Raising a lower bound one Pauli string at a time: one Cl–F σ bond and two lone pairs of ClF at 1.90 Å

ClF, with its nuclei 1.90 Å apart along z. We keep 6 electrons in 4 localized RHF/cc-pVDZ orbitals, and freeze the other 20. Filled in the mean field: 1 = p(F), 2 = p(Cl), 3 = σ(Cl–F). Empty: 4 = σ*(Cl–F).

With 3 up and 3 down electrons there are 16 determinants, which fit in 4 qubits. Qubits 1 and 2 say which orbital has no up electron, as 00, 10, 01 or 11 for orbitals 1 to 4, and qubits 3 and 4 say which has no down electron. In Pauli strings, with rounded coefficients in millihartree and without its constant or any very small terms, H is defined as the average of this sum and its image under the exchange of qubits 1 ↔ 3 and 2 ↔ 4:
−9 X1 + 259 Z1 − 5 Z2 − 76 X1Z2 − 142 Z1Z2 + 50 X1X3 + 109 X1Z3 + 85 Z1Z3 − 6 X1Z4 − 8 Z1Z4 + 16 X2X4 + 24 Z2Z4 − 96 X1Z2X3 − 108 X1Z2Z3 + 69 Z1Z2X3 + 108 Z1Z2Z3 + 2 X1X2X4 + 10 X1Z2Z4 − 22 Y1Y2X4 + 6 Z1X2X4 + 6 Z1Z2Z4 + 8 X1X2X3X4 − 4 Y1Y2X3X4 + 17 X1X2Z3X4 + 47 X1Z2X3Z4 − 65 X1Z2Z3Z4 + 8 Y1Y2Y3Y4 − 6 Y1Y2Z3X4 + 12 Z1X2Z3X4 + 42 Z1Z2Z3Z4

E₀ is the lowest eigenvalue of this H. Its energy is linear in the moments, the expectation values of Pauli strings. As H is real, we can take the state to be real, so that strings with an odd number of Y's have moment zero. We also average the state over the exchange, so that a string and its image have the same moment. Minimizing ⟨H⟩ over all values of the moments that meet a chosen set of necessary conditions is a semidefinite program, and gives a lower bound (the moment or sum-of-squares hierarchy, or bootstrap).

The conditions that we impose are:
- Box bounds: every moment is within ±1.
- The square O†O has ⟨O†O⟩ ≥ 0 for every real combination O of the operators in a chosen basis, so that their moment matrix ⟨A†B⟩ is positive semidefinite. The basis can hold 1 and any string, times i if it has an odd number of Y's. Products follow from X² = Y² = Z² = 1, XY = iZ, YZ = iX and ZX = iY. A moment enters the program when it first appears in H or in a condition, so a larger basis can bring new unknowns. So we test a candidate on the known part of its matrix, leaving out the operators whose products with it are new moments.

This H is small enough to diagonalize, so we do that first. To make a trial state, we take the main kets of the exact lowest state, and optimize and round their amplitudes. This trial state, which we don't normalize, gives an upper bound. Its kets give the qubits in order, with Z = 1 on 0 and Z = −1 on 1.
ψ = 50|1111⟩ − 11|0101⟩ − 2|1010⟩ + |1101⟩ + |0111⟩
Its energy is U ≈ −411.197, and its correlation energy, counted from its first ket, is 44. By the gap we mean U minus the lower bound, and by a gain or loss a rise or fall of the lower bound. We also use E₀ to judge our progress and decide when to stop.

We start with these operators in the basis:
Basis: 1, X1, Z1, X2, Z2, X3, Z3, X4, Z4
The bound is then −1129.

At each step we look for single operators or small groups that would rule out the current minimizer, and shortlist them, mainly by cheap estimates that use ψ. We try each candidate by solving again, and keep the one that raises the bound most per operator. Those that we show or work through are picked afterwards: the winner, and a sample that favours large gains and violations. Choices are made before rounding, and ties or very near ties are broken arbitrarily. Gains, losses and computed bounds follow from the rounded gaps, so a very small gain or loss shows as zero. Moments, matrix entries, weights and other diagnostics are each rounded from unrounded values, so they can disagree in the last digits, or show as zero when small. Numbers are computed in floating point unless they are called proved. Proved bounds are rounded outwards, and the windows between them come from the printed numbers, as do percentages. By the minimizer we mean the optimal moments, taken near their analytic centre if they aren't unique.

In tables, O combines the new operators, and perhaps some already in the basis, so that its square has a negative average at the minimizer.

Steps 1 to 3, showing only what we keep:
step | gap | add | O | ⟨O†O⟩ | in ψ | gain
1 | 718 | X1Z3 | Z4 + X1Z3 + 0.9 X1 | −2.3 | 1.2 | 205
2 | 513 | Z1Z2Z3Z4 | Z2 + Z4 + Z1Z2Z3Z4 | −2.9 | 1.0 | 125
3 | 388 | X1X3Z4 | X1X3Z4 + 0.8 Z2 + 0.7 Z4 − 0.6 | −1.9 | 3.6 | 117

The dual solution is a certificate: it writes ⟨H⟩ as the bound plus nonnegative terms, such as weighted squares. A term's slack is its value in ψ, so the slacks add up to the gap and show where the bound, or ψ, falls short. In a tight certificate, an operator's square can therefore have a large weight only if the operator nearly annihilates ψ. A certificate's split into squares isn't unique, so squares that we quote in different places can come from different splits.

Step 4. The gap is 270.6. We try 51 candidates, and show 8.
Terms with most slack, taking at most one from each block: 65(1 − ⟨X1Z2Z3Z4⟩) has 68; the square of X1Z3 − 0.66 Z2 − 0.65 Z3 + 0.56 Z4 + … with weight 37 has 65; 22(1 − ⟨Y1Y2X4⟩) has 22.
The off-diagonal moments that lower the minimizer's energy most, relative to ψ, are ⟨X1Z2Z3Z4⟩ = 1 (−0.05 in ψ; coefficient −65 in ⟨H⟩, counting every term with this moment), ⟨X1Z2Z3⟩ = 0.64 (0.05 in ψ; coefficient −108 in ⟨H⟩), ⟨X1Z3⟩ = −0.41 (−0.05 in ψ; coefficient 109 in ⟨H⟩) and ⟨Z1Z2X3⟩ = −0.43 (0.05 in ψ; coefficient 69 in ⟨H⟩).
add | O | ⟨O†O⟩ | in ψ | gain
iY1 | iY1 − 0.9 Z1Z2Z3Z4 + 0.7 X1X3Z4 | −0.77 | 1.8 | 102.3
X2X4 | X2X4 + 0.8 Z1 + 0.8 Z3 + 0.7 | −3.4 | 2.2 | 35.6
Z1Z2X3 | Z1Z2X3 − 0.9 Z4 − 0.7 X1X3Z4 − 0.5 X3 + 0.6 | −1.0 | 2.3 | 65.0
X1Z3Z4 | Z2 − 0.9 X1Z3Z4 − 0.6 X1Z3 | −0.64 | 1.1 | 74.6
X2Z3X4 | X2Z3X4 + 0.8 Z1 + 0.8 Z3 + 0.7 | −3.4 | 1.9 | 49.3
Z2Z3Z4 | X1Z3 + 0.9 Z2Z3Z4 − 0.8 Z2 | −1.1 | 1.1 | 44.6
X1X2Z3X4 | X1X2Z3X4 − 0.7 X1X3Z4 + 0.6 X1Z3 + 0.8 | −2.7 | 1.9 | 53.5
X1Z2X3Z4 | X1Z2X3Z4 + 0.9 X1 + 0.9 X3 | −1.9 | 2.0 | 16.8
We keep iY1. To see why iY1 and X1 go together, note that iY1|1111⟩ = X1|1111⟩. So this ket of ψ is annihilated by iY1 − X1. Its square averages to 0.19 in ψ, against 1.0 for iY1 alone. The new certificate has iY1 in the square of iY1 − 0.79 Z1 − 0.67 X1 − 0.59 Z1Z2Z3Z4 − 0.94 + …, with weight 55, and its cross terms with iY1 supply all of the coefficient −65 of ⟨X1Z2Z3Z4⟩ in ⟨H⟩.

Step 5. The gap is 168.3. We try 51 candidates, and show 9.
Terms with most slack: the square of iY1 − 0.95 Z4 − 0.93 Z1 − 1.03 + … with weight 39 has 51; 22(1 − ⟨Y1Y2X4⟩) has 22; 17(1 + ⟨X1X2Z3X4⟩) has 17.
(a) The minimizer has ⟨X1X2X3X4⟩ = −1 (0.02 in ψ; coefficient 8 in ⟨H⟩), ⟨Y1Y2Y3Y4⟩ = −1 (0.02 in ψ; coefficient 8 in ⟨H⟩) and ⟨Z1Z2Z3Z4⟩ = 0.25 (1.00 in ψ). For O = Y1Y2Y3Y4 + 0.6 Z1Z2Z3Z4 + 0.6,
⟨O†O⟩ = 1.72 + 1.2⟨X1X2X3X4⟩ + 1.2⟨Y1Y2Y3Y4⟩ + 0.72⟨Z1Z2Z3Z4⟩ = 1.72 − 1.20 − 1.20 + 0.18 = −0.50, against 2.5 in ψ.
Adding Y1Y2Y3Y4 would bring in the new moment ⟨X1Y2Z3Y4⟩, and constrain ⟨X1X2X3X4⟩ and ⟨Y1Y2Y3Y4⟩, whose box-bound terms have slack 8 + 8 = 16. It gains 15.1.
(b) The minimizer has ⟨X1X2Z3X4⟩ = −1 (0.00 in ψ; coefficient 17 in ⟨H⟩), ⟨Y1Y2X4⟩ = 1 (0.00 in ψ; coefficient −22 in ⟨H⟩), ⟨X1X2X4⟩ = −1 (0.00 in ψ; coefficient 2 in ⟨H⟩), ⟨Z1⟩ = −0.48 and ⟨X1Z2X3⟩ = 0.64. For O = X1X2Z3X4 − 0.7 X1X3Z4 + 0.6 Z3 + 0.8,
⟨O†O⟩ = 2.49 − 1.4⟨Y1Y2X4⟩ + 1.2⟨X1X2X4⟩ + 1.6⟨X1X2Z3X4⟩ − 1.12⟨X1Z2X3⟩ + 0.96⟨Z1⟩ = 2.49 − 1.40 − 1.20 − 1.60 − 0.72 − 0.46 = −2.89, against 1.2 in ψ.
Adding X1X2Z3X4 would constrain ⟨Y1Y2X4⟩, ⟨X1X2Z3X4⟩, ⟨Z1X2Z3X4⟩, ⟨X2X4⟩ and 2 more, whose box-bound terms have slack 22 + 17 + 11 + 7 + 8 = 65. It gains 64.9.
Gains from other candidates: iZ1Y2X4 → 28.0; X2Y3Y4 → 44.3; X2Z3X4 → 45.6; X1X2Y3Y4 → 27.3; Y1X2Y3X4 → 13.3; iY1X2Y3Y4 → 30.7; iZ1Y2Z3X4 → 35.6.
We keep X1X2Z3X4. The new certificate has X1X2Z3X4 in the square of X1X3Z4 − 0.91 Z1 − 0.54 X1X2Z3X4 − 0.77 + …, with weight 20, and its cross terms with X1X2Z3X4 supply all of the coefficient 17 of ⟨X1X2Z3X4⟩ in ⟨H⟩.

Step 6. The gap is 103.4. We try 50 candidates, and show 8.
Terms with most slack: the square of iY1 − 0.93 Z1 − 0.92 Z4 − 1.04 + … with weight 35 has 55.
Off the diagonal, the energy is lowered most by ⟨X1Z2Z3Z4⟩ = 0.63 (−0.05 in ψ; coefficient −65 in ⟨H⟩), ⟨X1Z2Z3⟩ = 0.40 (0.05 in ψ; coefficient −108 in ⟨H⟩), ⟨Z1Z2X3⟩ = −0.39 (0.05 in ψ; coefficient 69 in ⟨H⟩) and ⟨X1Z2X3⟩ = 0.63 (0.42 in ψ; coefficient −96 in ⟨H⟩).
The minimizer has ⟨X1Z2Z4⟩ = −1 (0.03 in ψ; coefficient 10 in ⟨H⟩) and ⟨X1X3⟩ = −0.17. For O = iZ1Y3 − 0.7 Y1Z2Y3Z4 + 0.7 Z1Z2Z3Z4,
⟨O†O⟩ = 1.98 + 2.8⟨X1Z2Z4⟩ + 0.98⟨X1X3⟩ = 1.98 − 2.80 − 0.17 = −0.99, against 1.7 in ψ.
Adding iZ1Y3 and Y1Z2Y3Z4 would bring in the new moments ⟨Y1Y3⟩, ⟨X1Y2Z3Y4⟩ and ⟨Y1Z2Y3Z4⟩. They gain 22.5, and separately they gain 8.5 and 15.3.
Other candidates:
add | O | ⟨O†O⟩ | in ψ | gain
X1Z2 | X1Z2 + 0.7 X1X3Z4 + 0.6 iY1 + 0.6 Z4 | −1.9 | 0.81 | 38.3
iX1Y3, iZ2Y3Z4 | iZ2Y3Z4 + 0.9 iX1Y3 + 0.6 Z3 + 0.6 X1X3Z4 | −2.0 | 1.1 | 22.2
X1Z4 | X1Z4 + 0.9 Z2 − 0.8 X1Z3 | −1.3 | 1.0 | 36.7
X3Z4 | X3Z4 + 0.9 Z2 − 0.7 Z1 − 0.6 X1X2Z3X4 | −1.9 | 1.5 | 32.9
X1Z3Z4 | Z2 − 0.8 X1Z3Z4 − 0.7 X1Z3 − 0.6 Z1 | −0.70 | 0.30 | 31.4
X1X2Y3Y4 | X1X2Y3Y4 + 0.9 iY1 − 0.9 Z1Z2Z3Z4 | −2.0 | 2.7 | 14.1
Y1Y2Z3X4 | Y1Y2Z3X4 + 0.8 X1X2Z3X4 − 0.9 | −1.3 | 1.0 | 10.2
We keep X1Z2. Note that X1Z2|1111⟩ = −iY1|1111⟩. So this ket of ψ is annihilated by X1Z2 + iY1. Its square averages to 0.19 in ψ, against 1.0 for X1Z2 alone. The new certificate has X1Z2 in the square of iY1 − 0.72 Z1 + 0.58 X1X3Z4 + 0.51 X1Z2 − 0.43 Z4 − 0.81 + …, with weight 63, and its cross terms with X1Z2 supply all of the coefficient 10 of ⟨X1Z2Z4⟩ in ⟨H⟩.

Step 7. The gap is 65.1. We try 50 candidates, and show 7.
Terms with most slack: the square of Z1 − 0.97 iY1 + 0.89 X1Z3 + 0.84 + … with weight 41 has 30; 8.0(1 + ⟨X1X2X3X4⟩) has 8; 8.0(1 + ⟨Y1Y2Y3Y4⟩) has 8.
Off the diagonal, the energy is lowered most by ⟨Z1Z2X3⟩ = −0.40 (0.05 in ψ; coefficient 69 in ⟨H⟩), ⟨X1Z2Z3Z4⟩ = 0.43 (−0.05 in ψ; coefficient −65 in ⟨H⟩), ⟨X1Z2Z3⟩ = 0.27 (0.05 in ψ; coefficient −108 in ⟨H⟩) and ⟨X1Z3⟩ = −0.23 (−0.05 in ψ; coefficient 109 in ⟨H⟩).
The minimizer has ⟨X1X2X3X4⟩ = −1 (0.02 in ψ; coefficient 8 in ⟨H⟩), ⟨X1X3⟩ = −0.32, ⟨X2X4⟩ = −0.50, ⟨Z1Z2X3⟩ = −0.40 and ⟨Y1Y2X4⟩ = 0.40. For O = X1Z3 + iX2Y3X4 + 0.6 X1X2Z3X4 + 0.5 Z4,
⟨O†O⟩ = 2.61 + 2⟨X1X2X3X4⟩ + 1.2⟨X2X4⟩ + ⟨Z1Z2X3⟩ + 1.2⟨X1X3⟩ − ⟨Y1Y2X4⟩ = 2.61 − 2.00 − 0.60 − 0.40 − 0.38 − 0.40 = −1.17, against 2.1 in ψ.
Adding iX2Y3X4 would bring in 4 new moments, and constrain ⟨X1X2X3X4⟩, whose box-bound term has slack 8. It gains 9.0.
Other candidates:
add | O | ⟨O†O⟩ | in ψ | gain
X1Z4 | X1Z3 − 0.9 Z3 + 0.9 Z4 − 0.9 X1Z4 + 0.5 X1X2Z3X4 | −0.84 | 0.57 | 17.1
iY1Z4 | iY1 + 0.7 iY1Z4 − 0.7 Z1Z2Z3Z4 − 0.4 Z2 + 0.4 X1Z2 − 0.3 X1 | −0.28 | 0.30 | 22.8
X1Z3Z4 | Z4 + X1Z3 + X1Z3Z4 + 1 | −1.1 | 0.01 | 25.3
X2Y3Y4 | Z1 − 0.9 X2Y3Y4 + 0.7 | −1.0 | 1.0 | 12.1
X1X2Y3Y4 | X1X2Y3Y4 + 0.8 iY1 − 0.8 Z1Z2Z3Z4 | −1.5 | 2.3 | 13.6
Y1Y2Y3Y4 | Y1Y2Y3Y4 − 0.6 X1Z2 + 0.5 Z1Z2Z3Z4 + 0.5 | −1.1 | 2.4 | 20.7
We keep X1Z3Z4. Note that X1Z3Z4|1111⟩ = iY1|1111⟩. So this ket of ψ is annihilated by X1Z3Z4 − iY1. Its square averages to 0.009 in ψ, against 1.0 for X1Z3Z4 alone. The new certificate has X1Z3Z4 in the square of Z1 − 0.61 iY1 + 0.55 X1Z3Z4 + 0.96 + …, with weight 49, and its cross terms with X1Z3Z4 supply 52 of the coefficient 69 of ⟨Z1Z2X3⟩ in ⟨H⟩.

Step 8. The gap is 39.8. We try 50 candidates, and show 11.
Terms with most slack: the square of Z2 − 0.71 Z1 + 0.54 X1X3Z4 − 0.46 X1Z3 + … with weight 32 has 9; 8.0(1 + ⟨X1X2X3X4⟩) has 8; 8.0(1 + ⟨Y1Y2Y3Y4⟩) has 8.
(a) The minimizer has ⟨Y1Y2Z3X4⟩ = 1 (0.00 in ψ; coefficient −6 in ⟨H⟩) and ⟨X1Z2X3Z4⟩ = −0.32. For O = iZ1Y2Y3Y4 − 0.8 Z2 − 0.8 X1X3Z4,
⟨O†O⟩ = 2.28 − 3.2⟨Y1Y2Z3X4⟩ + 1.28⟨X1Z2X3Z4⟩ = 2.28 − 3.20 − 0.41 = −1.33, against 1.7 in ψ.
Adding iZ1Y2Y3Y4 would bring in 5 new moments, and constrain ⟨Y1Y2Y3Y4⟩, ⟨Y1Y2Z3X4⟩ and ⟨Y1Y2X3X4⟩, whose box-bound terms have slack 8.1 + 6.0 + 3.9 = 18.0. It gains 12.7.
(b) The minimizer has ⟨X1X2X3X4⟩ = −1 (0.02 in ψ; coefficient 8 in ⟨H⟩), ⟨Y1Y2Y3Y4⟩ = −1 (0.02 in ψ; coefficient 8 in ⟨H⟩), ⟨X1Z2⟩ = −0.02 and ⟨Z1Z2Z3Z4⟩ = 0.21. For O = Y1Y2Y3Y4 − 0.6 X1Z2 + 0.5 Z1Z2Z3Z4 + 0.5,
⟨O†O⟩ = 1.86 − 1.2⟨Y1Y2Z3X4⟩ + ⟨X1X2X3X4⟩ + ⟨Y1Y2Y3Y4⟩ − 0.6⟨X1Z2⟩ + 0.5⟨Z1Z2Z3Z4⟩ = 1.86 − 1.20 − 1.00 − 1.00 + 0.01 + 0.11 = −1.22, against 2.4 in ψ.
Adding Y1Y2Y3Y4 would bring in the new moment ⟨X1Y2Z3Y4⟩, and constrain ⟨X1X2X3X4⟩, ⟨Y1Y2Y3Y4⟩ and ⟨Y1Y2Z3X4⟩, whose box-bound terms have slack 8.1 + 8.1 + 6.0 = 22.2. It gains 20.9.
Gains from other candidates: iX2Y4 → 6.1; iZ1Y2X4 → 7.0; iX2Y3X4 → 7.6; X2Y3Y4 → 18.1; iY2Z3X4 → 3.1; X1X2Y3Y4 → 11.7; iY1X2X3X4 → 8.7; Y1Y2Z3X4 → 7.8; iZ1X2Y3X4 → 4.5.
We keep Y1Y2Y3Y4.

If a square averages to −v at the minimizer, forcing it up to zero should raise the bound by about kv²/2, where k is its stiffness. A new operator often gains more than that, since it allows other squares too. One extra solve gives the stiffness of every square: 1/k = gᵀ(∇²Φ)⁻¹g, where g is the gradient of that average with respect to the independent moments, and Φ = −μ Σ log det is the interior-point solver's barrier, summed over the blocks and scalar inequalities, at the central path's point with μ = gap/200. These estimates can be a poor guide, so we leave them out at steps where box bounds account for much of the gap, and out of a step's table, or its set of worked examples, if that has an estimate far above the gap.

Step 9. The gap is 18.86. We try 50 candidates, and show 7.
Terms with most slack: the square of Z2 − 0.62 Z1 + 0.5 Z1Z2Z3Z4 + 0.5 X1X3Z4 + … with weight 30 has 9.9; 4.0(1 − ⟨Y1Y2X3X4⟩) has 3.9.
(a) The minimizer has ⟨Y1Y2X3X4⟩ = 1 (0.02 in ψ; coefficient −4 in ⟨H⟩), ⟨Z1Z2⟩ = 0.79 and ⟨X1X2X3X4⟩ = −0.16. For O = Z3 + 0.8 iX1X2X3Y4 − 0.6 Z4,
⟨O†O⟩ = 2 − 1.6⟨Y1Y2X3X4⟩ − 1.2⟨Z1Z2⟩ − 0.96⟨X1X2X3X4⟩ = 2.00 − 1.60 − 0.95 + 0.15 = −0.40, against 0.87 in ψ.
Adding iX1X2X3Y4 would bring in the new moments ⟨X1Y2Y4⟩, ⟨X1Y2X3Y4⟩ and ⟨X1Y2Y3X4⟩, and give the enlarged matrix the lowest eigenvalue −0.47, whose eigenvector's square has stiffness 66, which suggests a gain of 7.3. It gains 3.67.
(b) The minimizer has ⟨Z1Z4⟩ = −0.16 (0.90 in ψ), ⟨Y1Y2X4⟩ = 0.48 (0.00 in ψ; coefficient −22 in ⟨H⟩), ⟨Z1⟩ = −0.62, ⟨Z1Z2Z3⟩ = −0.58, ⟨X1Y2Z3Y4⟩ = 0.14 and ⟨Y1Y2Z3X4⟩ = 0.13. For O = iY1Z2 − 0.7 X1Z2 − 0.7 X1Z3 + 0.6 Y1Y2Y3Y4,
⟨O†O⟩ = 2.34 + 1.4⟨Z1⟩ + 1.4⟨Z1Z2Z3⟩ − 1.2⟨Y1Y2X4⟩ + 0.98⟨Z1Z4⟩ − 0.84⟨Y1Y2Z3X4⟩ − 0.84⟨X1Y2Z3Y4⟩ = 2.34 (diagonal) − 2.64 (cross terms) = −0.30, against 0.56 in ψ.
Adding iY1Z2 would bring in the new moment ⟨Y1Y2⟩, and give eigenvalue −0.33 and stiffness 73, so we expect 4.0. It gains 8.96.
Gains from other candidates: Z1Z2 → 7.53; iZ1Z2Y3 → 3.21; Y1Y2X4 → 6.36; iX1X2Z3Y4 → 7.35; Y1Y2X3X4 → 4.16.
We keep iY1Z2. Note that iY1Z2|1111⟩ = X1Z2|1111⟩. So this ket of ψ is annihilated by iY1Z2 − X1Z2. Its square averages to 0.19 in ψ, against 1.0 for iY1Z2 alone. The new certificate has iY1Z2 in the square of iY1Z2 + 0.63 Z2 − 0.6 Z1 − 0.6 X1Z2 + 0.37 Z1Z2Z3Z4 + …, with weight 37, and its cross terms with iY1Z2 supply 27 of the coefficient 69 of ⟨Z1Z2X3⟩ in ⟨H⟩.

Step 10. The gap is 9.90. We try 50 candidates, and show 11.
Terms with most slack: 4.0(1 − ⟨Y1Y2X3X4⟩) has 3.9; the square of Z1 + 0.73 Z4 + 0.72 X1 + 1.32 + … with weight 25 has 3.6.
(a) The minimizer has ⟨Y1Y2X3X4⟩ = 1 (0.02 in ψ; coefficient −4 in ⟨H⟩), ⟨Z2⟩ = −0.85, ⟨Z1Z2⟩ = 0.88 and ⟨Y1Y2Y3Y4⟩ = −0.02. For O = X1X2Y3Y4 − 0.6 Z2 + 0.6 Y1Y2Y3Y4 − 1,
⟨O†O⟩ = 2.72 − 1.2⟨Z1Z2⟩ − 2⟨Y1Y2X3X4⟩ + 1.2⟨Z2⟩ − 1.2⟨Y1Y2Y3Y4⟩ = 2.72 − 1.06 − 2.00 − 1.02 + 0.02 = −1.34, against 0.39 in ψ.
Adding X1X2Y3Y4 would bring in the new moment ⟨Y1Y2X3⟩. It gains 4.60.
(b) For O = X1 + 0.7 iY1Z2 − 0.7 X2Y3Y4,
⟨O†O⟩ = 1.98 − 1.4⟨Z1Z2⟩ − 1.4⟨Y1Y2X3X4⟩ − 0.98⟨Y1Y2Y3Y4⟩ = 1.98 − 1.23 − 1.40 + 0.02 = −0.63, against 0.67 in ψ.
Adding X2Y3Y4 gains 6.15.
Gains from other candidates: Z2Z3 → 3.00; Z3Z4 → 4.38; X1Z2X3 → 2.54; X1Z2Z3 → 3.45; Z1Z2X3 and X1X2X4 → 6.32; Y1Y2X4 → 4.88; X2X3X4 → 4.96; iY1X2X3X4 → 3.23; Y1Y2X3X4 → 4.34.
We keep X2Y3Y4.

Step 11. The gap is 3.75. We try 50 candidates, and show 9.
Off the diagonal, the energy is lowered most by ⟨X1Z2Z3Z4⟩ = 0.00 (−0.05 in ψ; coefficient −65 in ⟨H⟩), ⟨Y1Y2X4⟩ = 0.14 (0.00 in ψ; coefficient −22 in ⟨H⟩) and ⟨Z1Z2X3⟩ = 0.01 (0.05 in ψ; coefficient 69 in ⟨H⟩).
add | lowest eigenvector of the enlarged matrix | eigenvalue −v | eigenvector's square in ψ | k | kv²/2 | gain
Z1Z2, Z3Z4 | 0.5 Z3Z4 + 0.5 Z1Z2 − 0.4 Z1Z2Z3Z4 + 0.3 X1X3Z4 + … | −0.15 | 0.067 | 59 | 0.66 | 1.98
iY1Z3 | 0.5 X1Z3 − 0.5 iY1Z3 + 0.4 X1Z2 − 0.3 iY1Z2 + … | −0.28 | 0.020 | 57 | 2.2 | 2.23
iZ1Y3 | 0.7 X1Z2 + 0.4 iY1 − 0.4 iY1Z2 + 0.3 iZ1Y3 + … | −0.054 | 0.021 | 420 | 0.61 | 1.25
Z1Z3 | 0.6 Z1Z3 + 0.3 Z3 + 0.3 Z1 + 0.4 + … | −0.33 | 0.003 | 47 | 2.6 | 2.22
Z2Z3 | 0.5 Z2Z3 + 0.4 Z2 + 0.4 Z3 + 0.5 + … | −0.29 | 0.004 | 58 | 2.4 | 2.24
X1Z2Z3 | 0.6 X1Z3 + 0.5 X1Z2Z3 + 0.4 X1Z2 + 0.3 X1 + … | −0.29 | 0.002 | 60 | 2.5 | 2.19
X1Z2Z4, iY1Z2Z4, X1Z2Z3Z4 | 0.6 X1Z2Z4 − 0.4 iY1Z2Z4 − 0.4 iY1Z2 + 0.3 X1Z3Z4 + … | −0.34 | 0.006 | 40 | 2.3 | 2.33
Z1X3Z4 | 0.7 X1 − 0.4 iY1 + 0.4 X1Z3 + 0.3 Z1X3Z4 + … | −0.086 | 0.026 | 340 | 1.3 | 2.44
Z2X3Z4 | 0.6 X1 − 0.4 X1Z2 − 0.4 iY1 + 0.3 Z2X3Z4 + … | −0.066 | 0.014 | 640 | 1.4 | 2.39
We keep Z1X3Z4. The new certificate has Z1X3Z4 in the square of iY1 − 0.96 X1 + 0.8 X1Z2 − 0.37 Z1X3Z4 + …, with weight 36, and its cross terms with Z1X3Z4 supply −27 of the coefficient −96 of ⟨X1Z2X3⟩ in ⟨H⟩.

Step 12. The gap is 1.314. We try 53 candidates, and show 9.
Terms with most slack: the square of X1Z3 + 0.81 X1Z3Z4 − 0.76 iY1Z2 + 1.67 + … with weight 11 has 0.81.
add | eigenvector | −v | in ψ | k | kv²/2 | gain
iY1Z4 | 0.5 X1Z3 − 0.5 iY1Z4 − 0.5 iY1Z2 + 0.4 X1Z2 + … | −0.0090 | 0.00063 | 960 | 0.039 | 0.097
Z2Z3 | 0.5 Z2Z3 + 0.5 Z2 + 0.4 Z4 + 0.4 Z1Z2Z3Z4 + … | −0.0092 | 0.0025 | 830 | 0.035 | 0.215
X2X4 | 0.6 X1 + 0.5 iY1Z2 + 0.4 X3 − 0.2 X2X4 + … | −0.032 | 0.028 | 160 | 0.082 | 0.598
X2X3X4 | 0.5 X2Y3Y4 + 0.5 X2X3X4 − 0.2 X1X2Z3X4 − 0.6 + … | −0.12 | 0.005 | 35 | 0.25 | 0.437
iX2Y3X4 | 0.6 Z3 − 0.5 iX2Y3X4 − 0.5 X2Y3Y4 − 0.2 Z4 + … | −0.12 | 0.007 | 32 | 0.23 | 0.458
Z2X3Z4 | 0.4 Z1X3Z4 + 0.4 X1Z3Z4 − 0.4 Z2X3Z4 + 0.4 X1Z2 + … | −0.0059 | 0.0024 | 2400 | 0.042 | 0.152
X1X2X3X4 | 0.6 X1 − 0.5 X1X2X3X4 + 0.5 Y1Y2Y3Y4 − 0.2 X1Z3Z4 + … | −0.14 | 0.003 | 24 | 0.24 | 0.459
iY1X2X3X4 | 0.7 iY1 − 0.4 iY1X2X3X4 + 0.4 Y1Y2Y3Y4 − 0.3 X1Z3Z4 + … | −0.086 | 0.032 | 41 | 0.15 | 0.346
iY1X2Y3Y4 | 0.6 X1Z3Z4 + 0.5 iY1X2Y3Y4 + 0.5 Y1Y2Y3Y4 − 0.3 iY1 + … | −0.049 | 0.0021 | 110 | 0.13 | 0.225
We keep X2X4.

With 12 operators added, the bound is −411.913 and the gap is 0.716. We stop here, because little is left to gain in this way.

Putting every allowed operator into the basis would leave a gap of 0.509.

To see which of the first 11 choices still matter, we take each out of the final basis in turn:
operators | gain when added | loss if removed now
X1Z3 | 205 | 17.34
Z1Z2Z3Z4 | 125 | 0.843
X1X3Z4 | 117 | 10.99
iY1 | 102.3 | 21.99
X1X2Z3X4 | 64.9 | 5.71
X1Z2 | 38.3 | 17.22
X1Z3Z4 | 25.3 | 13.47
Y1Y2Y3Y4 | 20.9 | 0.002
iY1Z2 | 8.96 | 6.40
X2Y3Y4 | 6.15 | 5.39
Z1X3Z4 | 2.44 | 2.47

A cheaper search takes the candidate with the highest score per operator at each step, without trying the others. Let −v be the lowest eigenvalue that the candidate's block would have at the minimizer, and s the average in ψ of that eigenvector's square. From the same start, each score picks up to 12 operators, and stops sooner if it finds no candidate that fits. These are its picks, and the gap after each:
By the violation v: X2X4 → 699; Z1Z2Z3Z4 → 579; X1Z3 → 354; X1Z2X3Z4 → 240.7; iZ1Y2Z3X4 → 199.3; X1X3 → 157.5; Y1Z2Y3Z4 → 93.3; X1X2Y3Y4 → 87.5; Z1Z3 → 64.5; Y1Y3Z4 → 39.5; X1Z2Z3Z4 → 20.65; iY1Z2Z3 → 6.14.
By the relative violation v/(v + s): Z1Z2Z3Z4 → 591; Z1Z2Z3 → 549; iY3 → 393; X1Z3 → 286.8; Z2Z3 → 238.2; X1Z4 → 170.1; Z3Z4 → 157.1; iX1Z2Y3 → 112.3; X1Z2Z3 → 102.7; Z1Z3 → 100.6; Z1X2Z3X4 → 27.43; iX1Z2Y3Z4 → 26.92.
By their product v²/(v + s): Z1Z2Z3Z4 → 591; X1Z2 → 425; Z1X2X4 → 358; X1Z2Z3 → 262.8; X1X2X3X4 → 245.7; Z1Z2 → 149.8; X1X3Z4 → 75.9; X1Z4 → 49.3; iY1 and iY2X4 → 16.28; Z1Z3 → 9.25; Y1Y3 → 2.210.
The search above left 0.716 after 12 operators.

For a proof in whole numbers, we take the conditions that we chose, and leave out operators or split blocks wherever that loses little. We then search for whole numbers near their sum-of-squares certificate for 40⟨H⟩, by lattice reduction and simulated annealing, having found nothing good enough for 20⟨H⟩. Each Gram matrix W below is given by its lower triangle. It is positive semidefinite, since in Gaussian elimination every pivot is positive, and so Σ W_AB ⟨A†B⟩ ≥ 0.

iY1: 2787
X1: −2124 2083
1: −868 −106 1954
iY1Z2: −353 985 −1505 1897
X1Z3: −1216 625 1282 −1022 1458
X1Z2: 1386 −1379 378 −1236 156 1365
X1Z3Z4: −861 299 1091 −899 1099 197 891
Z2: 514 −601 64 144 −663 −73 −422 880
Z1: −696 383 698 −661 946 186 710 −588 690
Z3: −1263 979 497 −42 774 −469 530 −428 484 669
X1X3Z4: 836 −557 −566 378 −794 69 −580 467 −546 −505 478
X3: −876 854 −79 549 91 −701 0 −63 16 354 −135 409
Z4: 170 −452 466 −328 −75 131 37 480 −158 −180 146 −112 406
Z1X3Z4: −620 643 −192 473 53 −514 0 −144 33 248 −107 270 −139 240
Z1Z2Z3Z4: −356 306 −59 364 −134 −417 −100 195 −146 69 53 194 82 133 190
X1X2Z3X4: −242 129 209 −129 218 −24 169 −80 135 133 −122 36 0 22 −2 36
X2Y3Y4: 193 −80 −228 160 −205 −9 −160 50 −120 −111 106 −20 −20 −2 6 −33 33
X2X4: 17 −70 102 −90 25 43 32 51 3 −12 2 −23 53 −28 0 5 −8 9
Pivots: 2787, 464, 415, 300, 56, 10, 1.1, 30, 11, 16, 0.34, 1.2, 4.5, 0.25, 0.09, 0.15, 0.11, 0.11

Subtract the averages of all these from 40⟨H⟩. For example, these coefficients of 40⟨H⟩ split as follows:
⟨X1X3⟩: 2000 = 2000 (Gram matrices)
⟨X1Z3⟩: 4360 = 4360 (Gram matrices)
⟨X1Z2X3⟩: −3840 = −3840 (Gram matrices)
⟨X1Z2Z3⟩: −4320 = −4320 (Gram matrices)
⟨Z1Z2X3⟩: 2760 = 2760 (Gram matrices)
⟨X1Z2X3Z4⟩: 1880 = 1880 (Gram matrices)
⟨X1Z2Z3Z4⟩: −2600 = −2600 (Gram matrices)
The remainder is −16475 + 6⟨Z2⟩, which by the box bounds is at least −16481.
So E₀ ≥ −16481/40. The computed bound was −411.913, so this shorter proof gives up 0.112.

With the trial state, we have proved −412.025 ≤ E₀ ≤ −411.197, a window of 0.828, or 1.9% of ψ's correlation energy. Our earlier diagonalization gave E₀ ≈ −411.707, so the lower bound is off by 0.318 and the upper by 0.510.